Bounds on the magnetization of the extended Hubbard model on the sawtooth chain at n = 1

Spin-½ electrons move on an infinite one-dimensional lattice with sites A and B in each cell. Each cell's bonds, with the far end's cell offset in brackets, are of two types:
  α (base): A–A(1), with t = 1, V = 1.5
  β (teeth): A–B, B–A(1), with t = 0.7, V = 1.05
Coordination numbers are 4 for A, and 2 for B.

  H = Σ_bonds [−t T_ij + V q_i q_j] + Σ_sites (U/2) q_i²,

with T_ij = Σ_σ (c†_iσ c_jσ + h.c.) and q_i = n_i − 1. Here U = 8. There is n = 1 electron per site. Let m be twice the total Sᶻ per site, and e(m) the lowest energy per site at that m. How large can m be in a ground state, with and without a field term −b m?

Bounds are rounded outwards (lower ones down, upper ones up), the lines' intercepts down and trial values Φ up; a tiny safety margin can shift even round values. Percentages come from the printed numbers, and the percentage of saturation is rounded up.

Lower bounds come from Anderson's argument. In a symmetry-averaged state equivalent terms have equal means, so one cell of H − μ Σ q_i − 2bSᶻ has the same mean as any cluster operator h with the same total coefficient for each type of term. That mean is at least the lowest level of h over all particle numbers. The coefficients are optimized on the sites A0 B0 A1 A2, and then on A0 B0 A1 B1 A2 B2 A3, there with T_ij and S_i·S_j allowed on further pairs (S_i the spin at i), in 4 s a point. Sites are named by position, so B1 is site B of cell 1. Upper bounds are from matrix-product states of bond dimension up to 56. The gap between the two is given relative to the energy 0.277 that the lowest trial state gains over uncorrelated sites, filled at random so as to minimize just the on-site terms. These have energy 0.

At m = 1/4, with sites numbered from 1 as listed, the coefficients on four sites, at μ = 0.21 and b = 0, round to
  h = −0.67 T_13 − 0.33 T_34 − 0.6 T_12 − 0.8 T_23 + 0.67 q_1² + 3.32 q_3² + 0.01 q_4² + 4 q_2² + 0.44 q_1 q_3 + 1.06 q_3 q_4 + 0.26 q_1 q_2 + 1.84 q_2 q_3 − 0.22 q_1 − 0.05 q_3 + 0.06 q_4 − 0.21 q_2 − 0.01 Sᶻ_1 + 0.01 Sᶻ_4.
With 0, 1, 2, … electrons the lowest levels are about 12.02, 4.54, −0.01, −0.765, −0.774, −0.766, −0.05, 4.03, 11.18. The proved minimum gives e ≥ −0.7744/2 ≥ −0.388. A separate certificate, not shown, has less rounded coefficients, and its own minimum over all particle numbers gives −0.386.

At m = 3/4, the coefficients on four sites, at μ = −1.14 and b = 0.85, round to
  h = −0.59 T_13 − 0.41 T_34 − 0.69 T_12 − 0.71 T_23 + 0.45 q_1² + 3.3 q_3² + 0.25 q_4² + 4 q_2² + 0.46 q_1 q_3 + 1.04 q_3 q_4 − 0.23 q_1 q_2 + 2.33 q_2 q_3 + 0.38 q_1 + 0.47 q_3 + 0.29 q_4 + 1.14 q_2 − 0.57 Sᶻ_1 − 0.85 Sᶻ_3 − 0.28 Sᶻ_4 − 1.7 Sᶻ_2.
The levels are about 9.32, 1.80, −1.48, −1.700, −1.700, −1.09, −0.15, 5.10, 13.88. The proved minimum gives e ≥ [−1.7003 + 0.85 × 1.5]/2 ≥ −0.213.

The table's other lower bounds, including all those on 7 sites, come from separate certificates that are not shown. Unless stated otherwise, what follows uses the better lower bound in each row. Full polarization is m = 1. Each certificate holds at every m, as a line of slope b below e(m).
m | lower bound, 4 sites | lower bound, 7 sites | upper bound | gap | the better bound's line
0 | −0.386 | −0.310 | −0.277 | 12% | −0.31
1/4 | −0.386 | −0.309 | −0.277 | 12% | −0.313 + 0.013m
1/3 | −0.385 | −0.308 | −0.276 | 12% | −0.314 + 0.017m
1/2 | −0.358 | −0.302 | −0.267 | 13% | −0.451 + 0.298m
2/3 | −0.283 | −0.230 | −0.210 | 7.2% | −0.587 + 0.535m
3/4 | −0.213 | −0.182 | −0.165 | 6.1% | −0.728 + 0.727m
The fully polarized state is a single product state, with e(1) = 0 exactly.

Without a field, no line may lie above a trial energy at the ground state's m. Here the state with m = 0 reaches −0.277, so m ≤ (−0.277 + 0.587)/0.535 ≤ 0.58. That is 58% of saturation at most. By convexity and spin reversal e(0) is the minimum, so full polarization costs at least 0.000 + 0.277 = 0.277 and at most 0.000 + 0.310 = 0.31 per site. To beat the state with m = 3/4, saturation needs b ≥ (0.000 + 0.165)/0.25 ≥ 0.660.

In a field, m minimizes e − bm. A line a + sm and a trial value Φ of e − bm then require a + (s − b)m ≤ Φ.
  At b = 0.1 the state with m = 1/2 reaches −0.317, so m ≥ (−0.317 + 0.310)/(0 − 0.1) ≥ 0.07 and m ≤ (−0.317 + 0.587)/(0.535 − 0.1) ≤ 0.63.
  At b = 0.3 the state with m = 1/2 reaches −0.417, so m ≥ (−0.417 + 0.314)/(0.017 − 0.3) ≥ 0.36 and m ≤ (−0.417 + 0.587)/(0.535 − 0.3) ≤ 0.73.
  At b = 0.4 the state with m = 2/3 reaches −0.476, so m ≥ (−0.476 + 0.314)/(0.017 − 0.4) ≥ 0.42 and m ≤ (−0.476 + 0.728)/(0.727 − 0.4) ≤ 0.78.
  At b = 0.6 the state with m = 3/4 reaches −0.615, so m ≥ (−0.615 + 0.451)/(0.298 − 0.6) ≥ 0.54 and m ≤ (−0.615 + 0.728)/(0.727 − 0.6) ≤ 0.89.

Convexity also brackets the field that holds a given m between chords (lower limits under 0.01 are left out):
  m = 1/4: b ≤ (−0.267 + 0.309)/0.25 ≤ 0.17
  m = 1/3: b ≤ (−0.267 + 0.308)/(1/6) ≤ 0.25
  m = 1/2: b ≤ (−0.165 + 0.302)/0.25 ≤ 0.55
  m = 2/3: b ≥ (−0.230 + 0.267)/(1/6) ≥ 0.22 and b ≤ (0.000 + 0.230)/(1/3) ≤ 0.69
  m = 3/4: b ≥ (−0.182 + 0.267)/0.25 ≥ 0.34 and b ≤ (0.000 + 0.182)/0.25 ≤ 0.73